Bound states of a tree with three attractive vertices and three leads

The wires are AB, AD, BC, BE, CF, EG, EH of length 1. Half-infinite leads start at D, F and G. A continuous ψ has the energy ∫ψ′² + Σαψ(vertex)², with α = −1 at F; α = −1/2 at C and G; α = 0 at B and H; α = 1 at A and E; α = 3 at D. Count the levels λ = −κ² below the continuum, and bound them.

Bounds on λ and κ are rounded outwards (lower ones down, upper ones up), and for the supersolution κ coth κℓ is rounded down and κ/sinh κℓ up. Percentages come from the printed bounds, and are rounded up.

For given vertex values, named after the vertices, the least energy is approached with ψ linear on the wires and nearly constant on the leads:

3A² + 3B² + 3C²/2 + 4D² + 4E² + G²/2 + H² − 2AB − 2AD − 2BC − 2BE − 2CF − 2EG − 2EH
= 4(D − A/4)² + (11/4)(A − 4B/11)² + (1/2)(G − 2E)² + (H − E)² + (E − B)² + (18/11)(B − 11C/18)² + (8/9)(C − 9F/8)² − (9/8)F².

With one negative square, there is exactly one negative level.

Cutting every wire at its midpoint lowers all levels, and forcing ψ = 0 at a vertex's neighbours raises the lowest. Either way, each attractive vertex is left at the centre of a star, whose κ solves one equation.

vertex | cut star | pinned star
C | κ[2 tanh(κ/2)] = 1/2, κ ≤ 0.723 | unbound: Σ1/ℓ = 2 ≥ 1/2
F | κ[1 + tanh(κ/2)] = 1, κ ≤ 0.739 | unbound: Σ1/ℓ = 1 ≥ 1
G | κ[1 + tanh(κ/2)] = 1/2, κ ≤ 0.416 | unbound: Σ1/ℓ = 1 ≥ 1/2

So λ₁ ≥ −0.547. No pinned star binds, though the network does.

For given vertex values, the least energy plus κ²∫ψ² is a quadratic form. Its matrix Q has the diagonal α + κ×(leads) + Σκ coth κℓ and the off-diagonals −κ/sinh κℓ. At κ = 0.57, (κ coth κℓ, κ/sinh κℓ) is (1.106, 0.948) for ℓ = 1. Rounded down and applied to (5, 14, 36, 2, 6, 51, 5, 6), Q gives

A: 3.212×5 − 0.948×(14 + 2) = 0.892
B: 3.318×14 − 0.948×(5 + 36 + 6) = 1.896
C: 1.712×36 − 0.948×(14 + 51) = 0.012
D: 4.676×2 − 0.948×5 = 4.612
E: 4.318×6 − 0.948×(14 + 5 + 6) = 2.208
F: 0.676×51 − 0.948×36 = 0.348
G: 1.176×5 − 0.948×6 = 0.192
H: 1.106×6 − 0.948×6 = 0.948

Such a positive vector with no negative row (a supersolution) makes Q positive semidefinite, so λ₁ ≥ −0.3249. In general Q has one negative pivot for each level below −κ². Take the pivots from A to H.

At κ = 0.559 they are 3.20, 3.02, 1.41, 4.35, 3.94, 0.0082, 0.639, 0.155, and at 0.558 the negative one is H's −0.24, so −0.3125 ≤ λ₁ ≤ −0.3113.

Against that upper bound, κ² of the deepest cut star overstates the binding energy by at most 76%, and the supersolution, with κ set just above the numerical ground state's, overstates it by at most 4.4%.

With R the inverse of the zero-energy form's matrix, changing one α by −1/Rᵥᵥ makes that form singular, and a level passes through zero.

vertex | α | Rᵥᵥ | the count becomes
A | 1 | 4/9 | 2 for α < −5/4
B | 0 | 11/18 | 2 for α < −18/11 ≈ −1.64
C | −1/2 | 0 | 1 for every α
D | 3 | 5/18 | 2 for α < −3/5
E | 1 | 29/18 | 2 for α < 11/29 ≈ 0.379
F | −1 | −8/9 | 0 for α ≥ 1/8 ≈ 0.125
G | −1/2 | 76/9 | 2 for α < −47/76 ≈ −0.618
H | 0 | 47/18 | 2 for α < −18/47 ≈ −0.383